A lower bound worked in full for H₂AlAlH, (3e, 4o)

The model geometry is planar C2v, with these bond lengths in Å: Al1–Al2 2.46; Al1–H1 1.59; Al2–H2, Al2–H3 1.59. Angles: Al2–Al1–H1 180°, H2–Al2–Al1 118°. H is the Coulomb Hamiltonian of 3 electrons in the 4 natural orbitals of a ²B₁ CASSCF/cc-pVDZ solution, with 13 inner orbitals (8 a₁, 2 b₁, 3 b₂) kept full.

Orbitals (C2v labels; main atomic weights; outer means beyond the valence shells):
1 (a₁): σ(Al1–H1); H1 1s 55%, Al1 3p 30%
2 (b₁): π(Al1–Al2); Al1 3p 69%, Al2 3p 29%
3 (a₁): σ*(Al1–H1); H1 1s 42%, Al1 3p 26%
4 (b₂): outer

With E_pq = Σ_σ a†_pσ a_qσ, and leaving out the constant energy of the nuclei and inner orbitals, H = Σ h_pq E_pq + ½ Σ (pq|rs)(E_pq E_rs − δ_qr E_ps). The integrals below, rounded to whole millihartrees (mEh), define this finite model, whose lower bounds say nothing about the continuum. Those not related to them by permutation symmetry are zero.
h₁₁ = −1236, h₂₂ = −668, h₃₃ = −655, h₄₄ = −473, h₁₃ = −103
(11|11) = 534, (22|22) = 263, (33|33) = 514, (44|44) = 497, (11|22) = 221, (11|33) = 503, (11|44) = 491, (22|33) = 231, (22|44) = 220, (33|44) = 457
(12|12) = 8, (13|13) = 131, (14|14) = 96, (23|23) = 12, (24|24) = 3, (34|34) = 38
(11|13) = 124, (12|23) = −9, (13|22) = −23, (13|33) = 133, (13|44) = 88, (14|34) = 5

Enclose its lowest doublet energy E by a trial state and a certificate short enough to check.

Energy bounds are rounded outwards (lower ones down, upper ones up), and floors on eigenvalues and the certificate's constant are rounded down. Gaps come from the printed energies.

The determinant Φ with occupations |2100⟩ has E₀ = 2h₁₁ + h₂₂ + (11|11) + 2(11|22) − (12|12) = −2172. These orthogonal functions have its spin:
E₃₁²Φ/2, with coupling to Φ (13|13) = 131, lies −2h₁₁ + 2h₃₃ − (11|11) + (33|33) − 2(11|22) + 2(22|33) + (12|12) − (23|23) = 1158 above it
E₄₁²Φ/2, with coupling to Φ (14|14) = 96, lies −2h₁₁ + 2h₄₄ − (11|11) + (44|44) − 2(11|22) + 2(22|44) + (12|12) − (24|24) = 1492 above it
On Φ and these, H − E₀ has the lower triangle [0; 131, 1158; 96, 38, 1492]. The coefficients 1, −0.11, −0.06 give E ≤ −2172 − 20.4554/1.0157 ≤ −2192.13. Full CI, which is numerically exact, gives E ≤ −2192.458, so the correlation energy E₀ − E is 20.458 mEh.

On 3 electrons, H is a sum over pairs of K = (h + h′)/2 + v, where h and h′ act on the pair's two electrons and v is their repulsion. A doublet has on average 1.5 singlet and 1.5 triplet pairs. Each costs at least K's lowest eigenvalue for its spin (the D condition). The normalized pair 11 has 2×(−1236)/2 + 534 = −702.0, and 12 has (−1236 − 668)/2 + 221 ± 8. Here are K's blocks, as rounded lower triangles, each with a floor on its eigenvalues that was proved by exact elimination.
Singlet 11, 13, 22, 33, 44: [−702.0; 102.5, −311.5; 8.0, −12.7, −405.0; 131.0, 115.3, 12.0, −141.0; 96.0, 7.1, 3.0, 38.0, 24.0] ≥ −754.6
Singlet 12, 23: [−723.0; −83.5, −418.5] ≥ −744.4
Singlet 14, 34: [−267.5; 41.5, −69.0] ≥ −275.9
Singlet 24: −347.5
Triplet 12, 23: [−739.0; 65.5, −442.5] ≥ −752.9
Triplet 13: −573.5
Triplet 14, 34: [−459.5; 31.5, −145.0] ≥ −462.7
Triplet 24: −353.5
So E ≥ −1.5×754.6 − 1.5×752.9 ≥ −2261.3, a gap of 337% of the correlation energy.

Holes give the Q condition. The full shell has the Fock elements F₁₁ = −1236 + 534 + 2×221 − 8 + 2×503 − 131 + 2×491 − 96 = 1493, F₂₂ = −668 + 263 + 2×221 − 8 + 2×231 − 12 + 2×220 − 3 = 916, F₃₃ = −655 + 514 + 2×503 − 131 + 2×231 − 12 + 2×457 − 38 = 2060, F₄₄ = −473 + 497 + 2×491 − 96 + 2×220 − 3 + 2×457 − 38 = 2223 and F₁₃ = 288, and the energy tr(h + F) = 3660. Its 5 holes have −F for h and the same repulsion, and form 4 singlet and 6 triplet pairs.
Singlet 11, 13, 22, 33, 44: [−212.5; 73.5, −254.3; 8.0, −12.7, −195.0; 131.0, 86.3, 12.0, −516.0; 96.0, 7.1, 3.0, 38.0, −614.5] ≥ −637.9
Singlet 12, 23: [−373.3; −104.0, −501.0] ≥ −559.2
Singlet 14, 34: [−342.0; 21.0, −575.8] ≥ −577.7
Singlet 24: at least −561.8
Triplet 12, 23: [−389.3; 86.0, −525.0] ≥ −566.7
Triplet 13: at least −516.3
Triplet 14, 34: [−534.0; 11.0, −651.8] ≥ −652.9
Triplet 24: at least −567.8
So E ≥ 3660 − 4×637.9 − 6×652.9 = −2809.0, a gap of 3014%.

Subtracting squares first does better. Let γ_pq = ⟨E_pq⟩ and Γ_pq,rs = Σ_στ ⟨a†_pσ a†_qτ a_sτ a_rσ⟩ = Γ_qp,sr = Γ_rs,pq in a real state, so that ⟨H⟩ = Σ h_pq γ_pq + ½ Σ (pr|qs) Γ_pq,rs. ‖B‖² is ⟨B†B⟩ summed over any spin components, P†_pq = a†_p↑a†_q↓ + a†_q↑a†_p↓ (one term if p = q), and σ_pq = a†_p σ a_q with Pauli's matrices.
s₁ = ‖σ₁₃ − 0.5σ₁₁ − 0.11σ₃₁ + 0.04σ₂₂‖² = 0.7863γ₁₁ + 0.0048γ₂₂ + 3γ₃₃ − 3γ₁₃ − 0.75Γ₁₁,₁₁ + 0.04Γ₁₂,₁₂ + 0.08Γ₁₂,₂₁ − 2.0242Γ₁₃,₁₃ − 1.0121Γ₁₃,₃₁ − 0.0048Γ₂₂,₂₂ + 2.67Γ₁₁,₁₃ + 0.66Γ₁₁,₃₃ − 0.1424Γ₁₂,₂₃ − 0.0712Γ₁₂,₃₂
s₂ = ‖P†₁₁ + 0.11P†₃₃ + 0.06P†₄₄ + 0.02P†₂₂‖² = 1.0161 − γ₁₁ − 0.0004γ₂₂ − 0.0121γ₃₃ − 0.0036γ₄₄ + 0.5Γ₁₁,₁₁ + 0.0002Γ₂₂,₂₂ + 0.00605Γ₃₃,₃₃ + 0.0018Γ₄₄,₄₄ + 0.02Γ₁₁,₂₂ + 0.11Γ₁₁,₃₃ + 0.06Γ₁₁,₄₄ + 0.0022Γ₂₂,₃₃ + 0.0012Γ₂₂,₄₄ + 0.0066Γ₃₃,₄₄
s₃ = ‖σ₁₄ − 0.06σ₄₁‖² = 0.0108γ₁₁ + 3γ₄₄ − 2.0072Γ₁₄,₁₄ − 1.0036Γ₁₄,₄₁ + 0.36Γ₁₁,₄₄
s₄ = ‖σ₁₁ + 0.5σ₁₃ − 0.06σ₃₁ + 0.03σ₂₂‖² = 3.0108γ₁₁ + 0.0027γ₂₂ + 0.75γ₃₃ + 3γ₁₃ − 3Γ₁₁,₁₁ − 0.06Γ₁₂,₁₂ − 0.12Γ₁₂,₂₁ − 0.5072Γ₁₃,₁₃ − 0.2536Γ₁₃,₃₁ − 0.0027Γ₂₂,₂₂ − 2.64Γ₁₁,₁₃ + 0.18Γ₁₁,₃₃ − 0.0528Γ₁₂,₂₃ − 0.0264Γ₁₂,₃₂

In ⟨H⟩ − 103.8s₁ − 388.4s₂ − 164.3s₃ − 11.4s₄, these coefficients change:
constant: −1.0161×388.4 ≥ −394.66
γ₁₁: −1236 − 0.7863×103.8 + 388.4 − 0.0108×164.3 − 3.0108×11.4 ≈ −965.32
γ₂₂: −668 − 0.0048×103.8 + 0.0004×388.4 − 0.0027×11.4 ≈ −668.37
γ₃₃: −655 − 3×103.8 + 0.0121×388.4 − 0.75×11.4 ≈ −970.25
γ₄₄: −473 + 0.0036×388.4 − 3×164.3 ≈ −964.5
γ₁₃: −206 + 3×103.8 − 3×11.4 = 71.2
Γ₁₁,₁₁: 267 + 0.75×103.8 − 0.5×388.4 + 3×11.4 = 184.85
Γ₁₂,₁₂: 221 − 0.04×103.8 + 0.06×11.4 ≈ 217.53
Γ₁₂,₂₁: 8 − 0.08×103.8 + 0.12×11.4 ≈ 1.06
Γ₁₃,₁₃: 503 + 2.0242×103.8 + 0.5072×11.4 ≈ 718.89
Γ₁₃,₃₁: 131 + 1.0121×103.8 + 0.2536×11.4 ≈ 238.95
Γ₁₄,₁₄: 491 + 2.0072×164.3 ≈ 820.78
Γ₁₄,₄₁: 96 + 1.0036×164.3 ≈ 260.89
Γ₂₂,₂₂: 131.5 + 0.0048×103.8 − 0.0002×388.4 + 0.0027×11.4 ≈ 131.95
Γ₃₃,₃₃: 257 − 0.00605×388.4 ≈ 254.65
Γ₄₄,₄₄: 248.5 − 0.0018×388.4 ≈ 247.8
Γ₁₁,₁₃: 248 − 2.67×103.8 + 2.64×11.4 = 0.95
Γ₁₁,₂₂: 8 − 0.02×388.4 ≈ 0.23
Γ₁₁,₃₃: 131 − 0.66×103.8 − 0.11×388.4 − 0.18×11.4 ≈ 17.72
Γ₁₁,₄₄: 96 − 0.06×388.4 − 0.36×164.3 ≈ 13.55
Γ₁₂,₂₃: −18 + 0.1424×103.8 + 0.0528×11.4 ≈ −2.62
Γ₁₂,₃₂: −46 + 0.0712×103.8 + 0.0264×11.4 ≈ −38.31
Γ₂₂,₃₃: 12 − 0.0022×388.4 ≈ 11.15
Γ₂₂,₄₄: 3 − 0.0012×388.4 ≈ 2.53
Γ₃₃,₄₄: 38 − 0.0066×388.4 ≈ 35.44
Sharing each, unrounded, among its equal moments gives new integrals, and a new K.
Singlet 11, 13, 22, 33, 44: [−595.62; 25.84, −9.94; 0.23, −12.73, −404.47; 17.72, 213.26, 11.15, −460.95; 13.55, 7.07, 2.53, 35.44, −468.90] ≥ −598.60
Singlet 12, 23: [−598.25; −2.66, −576.31] ≥ −598.57
Singlet 14, 34: [116.77; 110.80, −472.38] ≥ −492.53
Singlet 24: at least −593.44
Triplet 12, 23: [−600.38; 0.05, −600.31] ≥ −600.41
Triplet 13: at least −487.84
Triplet 14, 34: [−405.02; 100.80, −548.38] ≥ −600.39
Triplet 24: at least −599.44
So E ≥ −394.66 − 1.5×598.60 − 1.5×600.41 ≥ −2193.18, a gap of 3.5%, and with the short trial state −2193.18 ≤ E ≤ −2192.13.

What each square buys, with the weights optimized afresh each time:
square | E ≥ with those up to it | E ≥ with all but it
s₁ | −2249.2 | −2252.2
s₂ | −2199.9 | −2249.2
s₃ | −2195.9 | −2196.5
s₄ | −2193.1 | −2195.9

A semidefinite program over all squares of aa, a†a† and a†a (DQG) certifies −2192.662 (a gap of 1.0%, in 0.05 s). Adding T1 and T2′, the sums of two squares of cubic operators whose three-electron terms cancel, gives −2192.459 (exact but for rounding).